7 + 5 unequal charges on the sphere S³ with the logarithmic repulsion −ln r

12 classical particles lie on the unit sphere in ℝ⁴: 7 of kind A with charge q = 1 and 5 of kind B with charge q = 4. A pair at chord distance r has the energy qq′ times −ln r. Enclose the lowest total energy E₀.

Bounds are rounded outwards (lower ones down, upper ones up). Unless stated otherwise, gaps come from the printed bounds.

With t = x·y = 1 − r²/2, two unit charges have f(t) = −½ ln(2 − 2t). The zonal polynomials of S³ are P₁ = t, P₂ = (4t² − 1)/3, P₃ = 2t³ − t, P₄ = (16t⁴ − 12t² + 1)/5, … By the addition theorem, Σ_ij z_i z_j P_k(t_ij) ≥ 0 for any weights z.

First take z = q. Then any h = Σ c_k P_k ≤ f with c₁, c₂, … ≥ 0 gives E₀ ≥ [729c₀ − 87h(1)]/2, as Σq = 27 and Σq² = 87. That is the Delsarte–Yudin problem for M = 243/29 ≈ 8.379 equal particles. If their low multipoles vanished, a particle's partners would have Σ t^j = M⟨t^j⟩ − 1, with the uniform average ⟨t^j⟩, that is −1, 1.0948, −1, 0.0474, … The best h of degree m touches f at the nodes t of their Gauss or Radau rule, with weights w, and proves 43.5 Σ w f. The table uses the unrounded t and w.
m | t (w) | f(t) | lower bound
1 | −0.136 (7.38) | −0.4101 | −131.65
2 | −1 (1.09), 0.015 (6.29) | −0.6931, −0.3391 | −125.69
3 | −0.918 (1.29), 0.031 (6.09) | −0.6723, −0.3311 | −125.45

A single h touches f at the same t for all pairs, whatever their charges. Instead give pairs of the kinds a and b their own h_ab = c_ab + Σ G_k[a, b] P_k ≤ f. If the matrices G_k are positive semidefinite, each multipole term T_k = ½ Σ_ij q_i q_j G_k[a_i, a_j] P_k(t_ij) is nonnegative, and E is a constant plus Σ_pairs qq′(f − h_ab) + Σ T_k. A certificate of degree 3, checked in interval arithmetic, is
h_AA = −0.27652 + 0.6153 P₁ + 0.2814 P₂ + 0.1349 P₃
h_AB = −0.28596 + 0.5519 P₁ + 0.1852 P₂ + 0.0417 P₃
h_BB = −0.30707 + 0.4951 P₁ + 0.1219 P₂ + 0.0129 P₃
The G_k pass an exact positivity test, with determinants 4.1×10⁻⁵, 3.6×10⁻⁶, 1.3×10⁻⁶. The constant is qq′c_ab for each pair, less ½q² Σ_k G_k[a, a] for each particle:
E₀ ≥ 21 × (−0.27652) + 140 × (−0.28596) + 160 × (−0.30707) − 3.5 × 1.0316 − 40 × 0.6299 = −123.77912.

Semidefinite programs give the best certificates. The middle columns are the dual optimum's nearest shell with at least 0.05 partners, as t (partners), and are uncertified.
degree | A around A | A around B | B around B | lower bound | seconds
1 | 0.05 (6) | −0.074 (7) | −0.214 (4) | −131.17 | 0.05
2 | 0.323 (5.86) | 0.116 (5.32) | −0.139 (3.82) | −124.90 | 0.08
3 | 0.578 (2.57) | 0.163 (5.67) | −0.145 (3.57) | −123.776 | 0.1
4 | 0.562 (2.77) | 0.179 (5.31) | −0.143 (3.63) | −123.690 | 0.2
7 | 0.556 (3.13) | 0.197 (4.75) | −0.136 (3.71) | −123.607 | 0.2
14 | 0.555 (3.13) | 0.197 (4.75) | −0.136 (3.71) | −123.607 | 0.5

The best of 800 numerical descents has its nearest pairs in these ranges (up to four in a row).
pairs | t (partners) | energy of all such pairs
A around A | 0.66 (0.86), 0.58 (1.71), 0.35 (0.86), 0.16 (0.86) | −3.088
A around B | 0.29 (0.6), 0.22 to 0.21 (1.6), 0.15 (1.2), 0.08 (1.2) | −52.581
B around B | −0.08 to −0.12 (3.6), −0.9 (0.4) | −67.764
So −123.607 ≤ E₀ ≤ −123.433. Relative to the correlation energy (the 43.18 saved over random positions), the gap is 4.7% with a single h of degree 3, and with matrices 18% at degree 1, 3.4% at 2, 0.79% at 3, 0.60% at 4, 0.40% at 7 and 0.40% at 14.

From unrounded values, the last gap comes from T₅ (26%), T₃ (19%), f − h on AB pairs (17%), T₄ (15%) and other terms, each no larger (23% in all). In the degree-14 certificate, the top eigenvectors of G₁, G₂, …, times the charges, weight a B 3.55, 2.56, 1.1, −0.43, −1.31 times as much as an A, against the charge ratio 4.